A moment bootstrap for the t–J model on the checkerboard lattice at n = 1/2

Spin-½ electrons move on an infinite two-dimensional lattice with sites A and B in each cell, and the operators c are projected so that no site is doubly occupied. Each cell's bonds, with the far end's cell offset in brackets, are of two types:
  α (sides): A–B, A–B(1,0), B–A(0,1), A–B(1,−1), with t = −1, J = 0.5
  β (diagonals): A–A(1,0), B–B(0,1), with t = −0.25, J = 0.03
Each site has six bonds.

  H = Σ_bonds [−t T_ij + J(S_i·S_j − (1/4) n_i n_j)],

with T_ij = Σ_σ (c†_iσ c_jσ + h.c.), n_i = n_i↑ + n_i↓ and S_i the spin at i. There are n = 1/2 electrons per site, or 1 per cell, and e is the ground-state energy per site. Which families of operators raise the lower bound on e most?

Bounds on e are rounded outwards (lower ones down, upper ones up), and a tiny safety margin can shift even round values. Gaps and percentages come from the rounded bounds.

For any operators O_a, the matrix ⟨O_a† O_b⟩ is positive semidefinite. The expectation values (moments) of a ground state averaged over the symmetries of H obey this. So the least energy of all symmetric moments that do, and that have the given density, is a lower bound, which a sum of squares certifies. Sites are named by position, so B10 is site B of cell (1,0). The equation of motion
  [c↑(A11), H] = 0.25 [c↑(A01) + c↑(A21)] + [c↑(B10) + c↑(B11) + c↑(B20) + c↑(B21)] − 0.0075 [n(A01) + n(A21)] c↑(A11) + 0.015([S(A01) + S(A21)]·σ c(A11))↑ − 0.125 n(A11) [c↑(A01) + c↑(A21)] + 0.25(S(A11)·σ [c(A01) + c(A21)])↑ − 0.125 [n(B10) + n(B11) + n(B20) + n(B21)] c↑(A11) + 0.25([S(B10) + S(B11) + S(B20) + S(B21)]·σ c(A11))↑ − 0.5 n(A11) [c↑(B10) + c↑(B11) + c↑(B20) + c↑(B21)] + (S(A11)·σ [c(B10) + c(B11) + c(B20) + c(B21)])↑
suggests which O to try, with σ the Pauli matrices.

Positive density matrices on single bonds, kept throughout, give e ≥ −2.2501. At that optimum the amplitudes g = ⟨c†_i↑ c_j↑⟩ around a site have Σg² = 6 × 0.250² ≈ 0.375, above Pauli's limit ⟨n↑⟩(1 − ⟨n↑⟩) = 0.250 × 0.750 ≈ 0.188. Operators are taken from windows: those of radius 0 to 2, counted in bonds, around the site A00 hold 1, 7 and 23 sites. Taking as O every c_i and c†_i in the largest window gives −1.3338. That optimum has Σg² = 4 × 0.145² + 2 × 0.050² ≈ 0.089. The site is empty, spin up or spin down with probabilities 0.500, 0.250 and 0.250, and Cauchy–Schwarz limits Σg² to 0.500 × 0.250 ≈ 0.125. With windows of radius 0, 1 and 2 this bound is −2.2501, −1.4267 and −1.3338.

Upper bounds come from trial states. Uncorrelated sites, filled at random, have energy −103/1600. A Fermi sea with one fixed spin direction on each site (a net spin of 0.25 per site) gives e ≤ −0.8327. Separate strips holding 5/6 of the bonds, in matrix-product states of bond dimension 120, give e ≤ −0.8980. A gap is the distance from a lower bound to −0.8980, relative to the energy −103/1600 + 0.8980 ≈ 0.8336 gained over the uncorrelated sites.

Each round now tries every remaining family and keeps the best. One-site operators fill the window of radius 2, and the others that of radius 1, which has 12 bonds. Here a pair i, j is a bond; a triple i, j, k is any three connected sites; l is two bonds from i; ñ_i = n_i − 2/3. Adjoints and all spin components are included. The 4-site ρ is the density matrix of the sites A01 B10 A11 B11. A ground state also has ⟨[H, O]⟩ = 0, which is tried for number-conserving O of low degree whose equation needs no new moments. Trials above a size limit were skipped. Each entry is the rise of the rounded lower bound, in percent of the distance 0.4358 from −1.3338 to the upper bound, and 0 stands for anything under 0.05.
family | new moments at first | round 1 | round 2 | round 3 | round 4
{n_i, S_i, c†_i c_j} | 135 | 33.7 | 1.3 | 0 | 0
c_i c_j | 32 | 0 | 0 | 0 | 0
ñ_i c_j | 92 | 13.2 | 2.3 | 1.0 | kept
S_i c_j | 130 | 56.9 | kept | kept | kept
S_i S_j | 38 | 1.2 | 0 | 0 | 0
c†_i c_j c_k | 687 | 23.5 | 4.7 | kept | kept
c_i c_j c_k | 283 | 0 | 0 | 0.3 | 0.2
c_i c_l | 34 | 0 | 0 | 0 | 0
ñ_i c_l | 100 | 0 | 0 | 0.2 | 0.2
S_i c_l | 126 | 1.4 | 0.7 | 0.7 | not tried
4-site ρ | 22 | 15.5 | 0.8 | 0.2 | 0
⟨[H, O]⟩ = 0 | 0 | no equations | no equations | no equations | 0
Most of what {n_i, S_i, c†_i c_j} offered in round 1 is also supplied by S_i c_j. Most of what c†_i c_j c_k offered in round 1 is also supplied by S_i c_j.

In the ladder each row adds to those above it. The last columns are some uncertified means at one optimum. Sums and limits use their unrounded values.
added | moments | largest matrix | seconds for this solve alone | lower bound | gap | T_ij on α | S_i·S_j on α | n_i n_j on α | T_ij on β | S_i·S_j on β | Σg² | its Cauchy–Schwarz limit
bonds only | 7 | 2 | <0.1 | −2.2501 | 162% | −1.000 | 0.000 | 0.000 | −1.000 | 0.000 | 0.375 | 0.125
c_i | 24 | 23 | <0.1 | −1.3338 | 52% | −0.581 | −0.157 | 0.210 | 0.198 | −0.301 | 0.089 | 0.125
S_i c_j | 154 | 47 | 0.1 | −1.0858 | 23% | −0.502 | −0.062 | 0.235 | 0.171 | −0.044 | 0.067 | 0.125
c†_i c_j c_k | 923 | 149 | 5 | −1.0654 | 20% | −0.504 | −0.051 | 0.196 | 0.187 | −0.058 | 0.068 | 0.125
ñ_i c_j | 1097 | 173 | 8 | −1.0612 | 20% | −0.504 | −0.050 | 0.191 | 0.190 | −0.059 | 0.068 | 0.125
c_i c_j c_k | 1108 | 173 | 5 | −1.0604 | 19% | −0.503 | −0.050 | 0.192 | 0.191 | −0.060 | 0.068 | 0.125
all the others at once | 1371 | 209 | 13 | −1.0571 | 19% | −0.503 | −0.048 | 0.194 | 0.197 | −0.057 | 0.068 | 0.125
A spin with six neighbours has Σ_j S_i·S_j ≥ −2. In the row 'c_i', a site holds a spin with probability 0.500, which allows −1.000, yet the sum is −1.230. The later rows respect this to 0.01.

From the bound −1.0604 after round 4, leaving out c_i costs 0.0628; c†_i c_j c_k costs 0.0149; S_i c_j costs 0.0122; ñ_i c_j costs 0.0035; c_i c_j c_k costs 0.0008.

The gap 0.1591 of the best bound splits among the terms of H by the difference of their uncertified means:
term | coefficient per site | mean in the bound | in the best trial state | part of the gap
T_ij on α bonds | 2 | −0.50300 | −0.41476 | 0.1765
T_ij on β bonds | 0.25 | 0.19694 | 0.12544 | −0.0179
Four smaller terms, not listed, make up 0.0004. These approximate parts add up to 0.1590.

Result: −1.0571 ≤ e ≤ −0.8980, a gap of 19%. The best mean-field energy found, −0.8327, is too high by 0.0653 to 0.2244.